# Ruling out fractional charges with products of consecutive integers: 8 electrons in 7 orbitals of carbodiimide with its N1–C–N3 angle at 85°

Carbodiimide (CH₂N₂, SMILES N=C=N, with its heavy atoms numbered from the left), with its N1–C–N3 angle set to 85°. Bond lengths in Å: N1–C, C–N3 1.20. We keep 8 electrons in 7 atom-centred combinations of RHF/6-31G orbitals, and freeze the other 14. They are 1 = sp(N1→C), 2 = sp(C→N1), 3 = p(N1), 4 = p(C), 5 = p(N3), 6 = sp(N3), 7 = sp(C). Only h_pp and the Coulomb integrals (pp|qq) are kept, with the mean field of the other repulsion integrals included in h.

H = Σ h_pq E_pq + ½ Σ (pq|rs) (E_pq E_rs − δ_qr E_ps), where E_pq = a†_p↑ a_q↑ + a†_p↓ a_q↓. It is defined by these rounded integrals, in units of 5 millihartree, with h_pq = h_qp and (pq|rs) = (qp|rs) = (rs|pq). Any others are zero.
h11 = −765, h22 = −747, h33 = −660, h44 = −702, h55 = −696, h66 = −705, h77 = −679
(11|11) = 195, (11|22) = 114, (11|33) = 147, (11|44) = 87, (11|55) = 66, (11|66) = 69, (11|77) = 75, (22|22) = 161, (22|33) = 88, (22|44) = 126, (22|55) = 75, (22|66) = 70, (22|77) = 117, (33|33) = 154, (33|44) = 75, (33|55) = 58, (33|66) = 60, (33|77) = 65, (44|44) = 129, (44|55) = 75, (44|66) = 66, (44|77) = 116, (55|55) = 147, (55|66) = 131, (55|77) = 63, (66|66) = 161, (66|77) = 55, (77|77) = 137

Proved bounds with decimals are rounded down, and the gaps between bounds come from the printed numbers. Means, estimates and other approximate numbers below are rounded one at a time, so a list of them can miss its exact total in the last digit, and one that shows as zero may just be small. The bounds and gains that are used to compare choices come from unrounded coefficients, so a proof with rounded ones can differ from them. Choices that are combined are tuned again together, so their gains do not simply add.

With no hopping, H depends only on the occupations n_p, which are 0, 1 or 2 and add up to 8:
H = Σ h_pp n_p + ½ Σ (pp|pp) n_p (n_p − 1) + Σ_{p<q} (pp|qq) n_p n_q.
Its lowest value E belongs to the best way of assigning whole electrons to the atoms' orbitals. Finding that is hard in general, and a lower bound that is to stay tight as a real molecule's bonds are pulled apart has to solve a problem of this type. The aim is to prove which assignment is best without listing them all.

## Letting the occupations be any real numbers

Eliminate n7 with the total, and complete the square in each of the others. The weights are all positive, and the constant that is left gives E ≥ −3286.83. All the squares vanish when every orbital has the same potential, as in electronegativity equalization, which happens at
n ≈ (1.55, 0.08, 0.68, 0.52, 1.19, 1.74, 2.25).

## A good assignment

Rounding these so as to keep their total gives the occupations 2010122, with the energy −3243. Now try moving one electron at a time.
From 2010122, the best moves change the energy by −27 for 1 → 2, −32 for 1 → 4, −12 for 3 → 2 and −31 for 3 → 4. Take 1 → 4.
From 1011122, the best moves change the energy by 1 for 3 → 1, 5 for 4 → 2, 15 for 6 → 5 and 25 for 7 → 4. None of them lowers it, so E ≤ −3275.

## Using that they are integers

Any sum q of occupations, with signs, is an integer, so (q − k)(q − k − 1) ≥ 0 for every integer k. Products of any two of the n_p and 2 − n_p are nonnegative too. We may subtract positive multiples of these from H, so long as its quadratic part stays positive, and complete the squares again. A product can help only if it is negative where the bound is now reached. And if the proof is to be exact, the product must be zero for the best assignment.

So in each round we use the unrounded occupations to evaluate (q − k)(q − k − 1) for every short sum q, with the k that makes it lowest, and every product of two of the n_p and 2 − n_p. Each table below has up to ten of the negative ones, picked to favour those that are short, strongly negative, and zero for our assignment. Rounding their tuned multiples can make the quadratic part negative, so we try five choices of safety margin and number of decimals, and keep the first whose bound rounds up to the highest integer.

## Round 1

With sums of up to four occupations, there are 560 products to choose from.

| product | its value there | gain, if it alone is added (computed) |
| --- | --- | --- |
| (n1 − 1)(n1 − 2) | −0.25 | 4.5 |
| (n5 − 1)(n5 − 2) | −0.15 | 0.6 |
| (n6 − 1)(n6 − 2) | −0.19 | 1.5 |
| (n7 − 2)(n7 − 3) | −0.19 | 1.0 |
| n3 (n3 − 1) | −0.22 | 2.2 |
| n4 (n4 − 1) | −0.25 | 2.0 |
| n7 (2 − n7) | −0.56 | 1.0 |
| (n2 + n4)(n2 + n4 − 1) | −0.24 | 1.9 |
| (n3 + n6 − 2)(n3 + n6 − 3) | −0.24 | 2.0 |
| (n5 + n7 − 3)(n5 + n7 − 4) | −0.25 | 1.6 |

Each of these is zero for 1011122.

Tuning all the multiples together, and leaving out those that add little, subtract
16(n1 − 1)(n1 − 2) + 11(n6 − 1)(n6 − 2) + 7 n3 (n3 − 1) + 4 n4 (n4 − 1) + 6(n2 + n4)(n2 + n4 − 1)
Completing the squares exactly then gives E ≥ −3277.99.

## Round 2

With the best multiples the quadratic part becomes flat in some directions, so the bound is now reached on a whole line or plane, and what matters is a product's mean over a distribution there. The distribution that the products so far can't rule out has means and variances of about
(1.41, 0.04, 0.75, 0.96, 0.88, 2.00, 1.96) and (0.24, 0.07, 0.19, 0.04, 0.00, 0.00, 0.00).

| product | its mean there | gain, if it alone is added (computed) |
| --- | --- | --- |
| n5 (n5 − 1) | −0.10 | 0.5 |
| (n1 + n2 − 1)(n1 + n2 − 2) | −0.19 | 0.7 |
| (n1 + n3 − 2)(n1 + n3 − 3) | −0.13 | 1.2 |
| (n1 − n4)(n1 − n4 − 1) | −0.16 | 0.1 |
| (n2 − n3 + 1)(n2 − n3) | −0.17 | 0.7 |
| (n3 + n4 − 1)(n3 + n4 − 2) | −0.15 | 0.1 |
| (n5 + n7 − 2)(n5 + n7 − 3) | −0.13 | 0.1 |
| (n1 + n2 + n6 − 3)(n1 + n2 + n6 − 4) | −0.20 | 0.5 |
| (n1 + n2 − n4)(n1 + n2 − n4 − 1) | −0.25 | 0.2 |
| (n3 + n4 + n5 − 2)(n3 + n4 + n5 − 3) | −0.18 | 0.2 |

Each of these is zero for 1011122.

Tuning all the multiples together, and leaving out those that add little, subtract in all
20(n1 − 1)(n1 − 2) + 14.2(n6 − 1)(n6 − 2) + 7.2 n4 (n4 − 1) + 4.7 n5 (n5 − 1) + 14.8(n1 + n3 − 2)(n1 + n3 − 3) + 4.9(n2 − n3 + 1)(n2 − n3) + 1.6(n1 + n2 + n6 − 3)(n1 + n2 + n6 − 4)
Completing the squares exactly then gives E ≥ −3275.13.

## Result

Every assignment has an integer energy, so the bound can be rounded up. That proves that E = −3275 exactly for this Hamiltonian, and that no assignment is better than 1011122. Letting the occupations be any real numbers made the first bound too low by about 59 millihartree.

# The same method for 8 electrons in 7 orbitals of carbodiimide with its N1–C–N3 angle at 180°

Carbodiimide (CH₂N₂, SMILES N=C=N, with its heavy atoms numbered from the left), with its N1–C–N3 angle set to 180°. Bond lengths in Å: N1–C, C–N3 1.20. We keep 8 electrons in 7 atom-centred combinations of RHF/6-31G orbitals, and freeze the other 14. They are 1 = sp(N1→C), 2 = sp(C→N1), 3 = p(N1), 4 = p(C), 5 = sp(N3), 6 = p′(C), 7 = p(N3). Only h_pp and the Coulomb integrals (pp|qq) are kept, with the mean field of the other repulsion integrals included in h.

H = Σ h_pq E_pq + ½ Σ (pq|rs) (E_pq E_rs − δ_qr E_ps), where E_pq = a†_p↑ a_q↑ + a†_p↓ a_q↓. It is defined by these rounded integrals, in units of 5 millihartree, with h_pq = h_qp and (pq|rs) = (qp|rs) = (rs|pq). Any others are zero.
h11 = −747, h22 = −725, h33 = −634, h44 = −675, h55 = −659, h66 = −661, h77 = −652
(11|11) = 208, (11|22) = 123, (11|33) = 148, (11|44) = 89, (11|55) = 45, (11|66) = 96, (11|77) = 51, (22|22) = 169, (22|33) = 91, (22|44) = 129, (22|55) = 60, (22|66) = 125, (22|77) = 64, (33|33) = 142, (33|44) = 72, (33|55) = 41, (33|66) = 78, (33|77) = 45, (44|44) = 128, (44|55) = 70, (44|66) = 111, (44|77) = 73, (55|55) = 157, (55|66) = 65, (55|77) = 127, (66|66) = 121, (66|77) = 71, (77|77) = 139

With no hopping, H depends only on the occupations n_p, which are 0, 1 or 2 and add up to 8:
H = Σ h_pp n_p + ½ Σ (pp|pp) n_p (n_p − 1) + Σ_{p<q} (pp|qq) n_p n_q.
Its lowest value E belongs to the best way of assigning whole electrons to the atoms' orbitals.

## Letting the occupations be any real numbers

Eliminate n7 with the total, and complete the square in each of the others. The weights are all positive, and the constant that is left gives E ≥ −3093.88. All the squares vanish when every orbital has the same potential, as in electronegativity equalization, which happens at
n ≈ (1.21, 0.74, 1.34, 1.29, 1.79, 0.25, 1.39).

## A good assignment

Rounding these so as to keep their total gives the occupations 1111202, with the energy −3049. Now try moving one electron at a time.
From 1111202, the best moves change the energy by −18 for 5 → 3, −28 for 7 → 3, −18 for 7 → 4 and −24 for 7 → 6. Take 7 → 3.
From 1121201, the best moves change the energy by 6 for 2 → 4, 10 for 2 → 6, 10 for 3 → 4 and 4 for 3 → 6. None of them lowers it, so E ≤ −3077.

## Round 1

With sums of up to four occupations, there are 560 products to choose from.

| product | its value there | gain, if it alone is added (computed) |
| --- | --- | --- |
| (n1 − 1)(n1 − 2) | −0.16 | 1.0 |
| (n3 − 1)(n3 − 2) | −0.22 | 2.2 |
| (n4 − 1)(n4 − 2) | −0.20 | 0.8 |
| (n5 − 1)(n5 − 2) | −0.17 | 0.9 |
| (n7 − 1)(n7 − 2) | −0.24 | 2.4 |
| n2 (n2 − 1) | −0.19 | 0.9 |
| n6 (n6 − 1) | −0.19 | 0.6 |
| (n1 + n4 − 2)(n1 + n4 − 3) | −0.25 | 1.4 |
| (n1 + n6 − 1)(n1 + n6 − 2) | −0.25 | 1.3 |
| (n2 + n5 − 2)(n2 + n5 − 3) | −0.25 | 1.8 |

Each of these is zero for 1121201.

Tuning all the multiples together, and leaving out those that add little, subtract
7(n1 − 1)(n1 − 2) + 14(n3 − 1)(n3 − 2) + 6(n4 − 1)(n4 − 2) + 13(n7 − 1)(n7 − 2) + 5 n6 (n6 − 1)
Completing the squares exactly then gives E ≥ −3084.93.

## Round 2

With the best multiples the quadratic part becomes flat in some directions, so the bound is now reached on a whole line or plane, and what matters is a product's mean over a distribution there. The distribution that the products so far can't rule out has means and variances of about
(1.16, 0.82, 1.34, 1.01, 2.08, 0.54, 1.05) and (0.14, 0.05, 0.23, 0.01, 0.03, 0.25, 0.04).

| product | its mean there | gain, if it alone is added (computed) |
| --- | --- | --- |
| n2 (n2 − 1) | −0.10 | 0.1 |
| (n1 + n3 − 2)(n1 + n3 − 3) | −0.24 | 6.9 |
| (n1 − n6)(n1 − n6 − 1) | −0.22 | 0.2 |
| (n2 + n6 − 1)(n2 + n6 − 2) | −0.16 | 0.2 |
| (n2 − n3 + 1)(n2 − n3) | −0.19 | 0.5 |
| (n2 − n7 + 1)(n2 − n7) | −0.18 | 0.4 |
| (n6 + n7 − 1)(n6 + n7 − 2) | −0.16 | 0.1 |
| (n1 + n3 + n5 − 4)(n1 + n3 + n5 − 5) | −0.24 | 1.1 |
| (n1 + n3 − n4 − 1)(n1 + n3 − n4 − 2) | −0.25 | 0.3 |
| (n2 + n6 + n7 − 2)(n2 + n6 + n7 − 3) | −0.24 | 0.2 |

Each of these is zero for 1121201.

Tuning all the multiples together, and leaving out those that add little, subtract in all
5.4(n1 − 1)(n1 − 2) + 7.2(n3 − 1)(n3 − 2) + 8.3(n7 − 1)(n7 − 2) + 3.5 n2 (n2 − 1) + 39.7(n1 + n3 − 2)(n1 + n3 − 3) + 4.9(n2 − n7 + 1)(n2 − n7) + 2.9(n1 + n3 − n4 − 1)(n1 + n3 − n4 − 2)
Completing the squares exactly then gives E ≥ −3077.31.

## Result

Every assignment has an integer energy, so the bound can be rounded up. That proves that E = −3077 exactly for this Hamiltonian, and that no assignment is better than 1121201. Letting the occupations be any real numbers made the first bound too low by about 84 millihartree.

# The same method for H₇⁻ on a triangular lattice with spacing 1.80 Å

H₇⁻, on the sites (0,3), (1,2), (2,1), (2,2), (3,1), (3,2), (4,0) of a triangular lattice (axes at 60°) with spacing 1.80 Å. We keep all 8 electrons, in 7 atom-centred combinations of ROHF/6-31G orbitals of the triplet. They are 1 = s(H1), 2 = s(H2), 3 = s(H3), 4 = s(H4), 5 = s(H5), 6 = s(H6), 7 = s(H7). Only h_pp and the Coulomb integrals (pp|qq) are kept, with the mean field of the other repulsion integrals included in h.

H = Σ h_pq E_pq + ½ Σ (pq|rs) (E_pq E_rs − δ_qr E_ps), where E_pq = a†_p↑ a_q↑ + a†_p↓ a_q↓. It is defined by these rounded integrals, in units of 5 millihartree, with h_pq = h_qp and (pq|rs) = (qp|rs) = (rs|pq). Any others are zero.
h11 = −279, h22 = −358, h33 = −367, h44 = −389, h55 = −384, h66 = −334, h77 = −290
(11|11) = 125, (11|22) = 56, (11|33) = 29, (11|44) = 34, (11|55) = 22, (11|66) = 22, (11|77) = 16, (22|22) = 128, (22|33) = 56, (22|44) = 58, (22|55) = 35, (22|66) = 30, (22|77) = 22, (33|33) = 128, (33|44) = 55, (33|55) = 58, (33|66) = 34, (33|77) = 34, (44|44) = 138, (44|55) = 56, (44|66) = 57, (44|77) = 29, (55|55) = 133, (55|66) = 56, (55|77) = 56, (66|66) = 125, (66|77) = 33, (77|77) = 125

With no hopping, H depends only on the occupations n_p, which are 0, 1 or 2 and add up to 8:
H = Σ h_pp n_p + ½ Σ (pp|pp) n_p (n_p − 1) + Σ_{p<q} (pp|qq) n_p n_q.
Its lowest value E belongs to the best way of assigning whole electrons to the atoms' orbitals.

## Letting the occupations be any real numbers

Eliminate n7 with the total, and complete the square in each of the others. The weights are all positive, and the constant that is left gives E ≥ −1565.51. All the squares vanish when every orbital has the same potential, as in electronegativity equalization, which happens at
n ≈ (1.24, 1.12, 1.15, 0.99, 1.02, 1.24, 1.24).

## A good assignment

Rounding these so as to keep their total gives the occupations 2111111, with the energy −1528. Now try moving one electron at a time.
From 2111111, the best moves change the energy by 2 for 1 → 2, 2 for 1 → 3, −2 for 1 → 6 and 0 for 1 → 7. Take 1 → 6.
From 1111121, the best moves change the energy by 2 for 6 → 1, 4 for 6 → 2, 4 for 6 → 3 and 2 for 6 → 7. None of them lowers it, so E ≤ −1530.

## Round 1

With sums of up to four occupations, there are 560 products to choose from.

| product | its value there | gain, if it alone is added (computed) |
| --- | --- | --- |
| (n1 − 1)(n1 − 2) | −0.18 | 3.2 |
| (n3 − 1)(n3 − 2) | −0.13 | 1.0 |
| (n6 − 1)(n6 − 2) | −0.18 | 2.7 |
| (n7 − 1)(n7 − 2) | −0.18 | 3.2 |
| (n1 + n3 − 2)(n1 + n3 − 3) | −0.24 | 4.0 |
| (n1 + n6 − 2)(n1 + n6 − 3) | −0.25 | 6.9 |
| (n1 + n7 − 2)(n1 + n7 − 3) | −0.25 | 7.6 |
| (n3 + n6 − 2)(n3 + n6 − 3) | −0.24 | 3.6 |
| (n3 + n7 − 2)(n3 + n7 − 3) | −0.24 | 4.3 |
| (n6 + n7 − 2)(n6 + n7 − 3) | −0.25 | 7.1 |

Each of these is zero for 1111121.

Tuning all the multiples together, and leaving out those that add little, subtract
40(n1 − 1)(n1 − 2) + 22(n3 − 1)(n3 − 2) + 36(n6 − 1)(n6 − 2) + 43(n7 − 1)(n7 − 2)
Completing the squares exactly then gives E ≥ −1549.50.

## Round 2

With the best multiples, the squares now vanish at n ≈ (1.00, 1.42, 1.00, 1.20, 1.38, 1.00, 1.00).

| product | its value there | gain, if it alone is added (computed) |
| --- | --- | --- |
| (n2 − 1)(n2 − 2) | −0.24 | 5.5 |
| (n4 − 1)(n4 − 2) | −0.16 | 1.9 |
| (n5 − 1)(n5 − 2) | −0.24 | 4.9 |
| (n1 + n2 − 2)(n1 + n2 − 3) | −0.24 | 5.8 |
| (n1 + n5 − 2)(n1 + n5 − 3) | −0.24 | 1.9 |
| (n2 + n3 − 2)(n2 + n3 − 3) | −0.24 | 4.1 |
| (n2 + n4 − 2)(n2 + n4 − 3) | −0.24 | 4.4 |
| (n2 + n6 − 2)(n2 + n6 − 3) | −0.24 | 1.8 |
| (n2 + n7 − 2)(n2 + n7 − 3) | −0.24 | 1.8 |
| (n4 + n5 − 2)(n4 + n5 − 3) | −0.24 | 3.9 |

Each of these is zero for 1111121.

Tuning all the multiples together, and leaving out those that add little, subtract in all
34(n1 − 1)(n1 − 2) + 19(n3 − 1)(n3 − 2) + 36(n6 − 1)(n6 − 2) + 42(n7 − 1)(n7 − 2) + 18(n5 − 1)(n5 − 2) + 18(n1 + n2 − 2)(n1 + n2 − 3) + 13(n2 + n3 − 2)(n2 + n3 − 3) + 16(n2 + n4 − 2)(n2 + n4 − 3)
Completing the squares exactly then gives E ≥ −1534.98.

## Round 3

With the best multiples the quadratic part becomes flat in some directions, so the bound is now reached on a whole line or plane, and what matters is a product's mean over a distribution there. The distribution that the products so far can't rule out has means and variances of about
(1.31, 1.00, 1.11, 1.11, 1.20, 1.19, 1.09) and (0.21, 0.03, 0.10, 0.02, 0.16, 0.15, 0.08).

| product | its mean there | gain, if it alone is added (computed) |
| --- | --- | --- |
| (n4 − 1)(n4 − 2) | −0.08 | 0.2 |
| (n1 + n3 − 2)(n1 + n3 − 3) | −0.18 | 0.6 |
| (n1 + n7 − 2)(n1 + n7 − 3) | −0.21 | 0.4 |
| (n3 + n5 − 2)(n3 + n5 − 3) | −0.20 | 0.8 |
| (n5 + n6 − 2)(n5 + n6 − 3) | −0.19 | 0.3 |
| (n5 + n7 − 2)(n5 + n7 − 3) | −0.18 | 0.4 |
| (n1 + n3 + n7 − 3)(n1 + n3 + n7 − 4) | −0.23 | 0.7 |
| (n2 + n5 + n6 − 3)(n2 + n5 + n6 − 4) | −0.23 | 0.6 |
| (n3 + n4 + n5 − 3)(n3 + n4 + n5 − 4) | −0.22 | 1.4 |
| (n4 + n5 + n6 − 3)(n4 + n5 + n6 − 4) | −0.23 | 1.3 |

Each of these is zero for 1111121.

Tuning all the multiples together, and leaving out those that add little, subtract in all
32.9(n1 − 1)(n1 − 2) + 14.1(n3 − 1)(n3 − 2) + 36.3(n6 − 1)(n6 − 2) + 39.6(n7 − 1)(n7 − 2) + 12.1(n5 − 1)(n5 − 2) + 20.2(n1 + n2 − 2)(n1 + n2 − 3) + 17.3(n2 + n3 − 2)(n2 + n3 − 3) + 11.4(n2 + n4 − 2)(n2 + n4 − 3) + 3.4(n4 − 1)(n4 − 2) + 4(n1 + n3 − 2)(n1 + n3 − 3) + 6.2(n5 + n7 − 2)(n5 + n7 − 3) + 8.8(n3 + n4 + n5 − 3)(n3 + n4 + n5 − 4) + 7.4(n4 + n5 + n6 − 3)(n4 + n5 + n6 − 4)
Completing the squares exactly then gives E ≥ −1530.07.

## Result

Every assignment has an integer energy, so the bound can be rounded up. That proves that E = −1530 exactly for this Hamiltonian, and that no assignment is better than 1111121. Letting the occupations be any real numbers made the first bound too low by about 178 millihartree.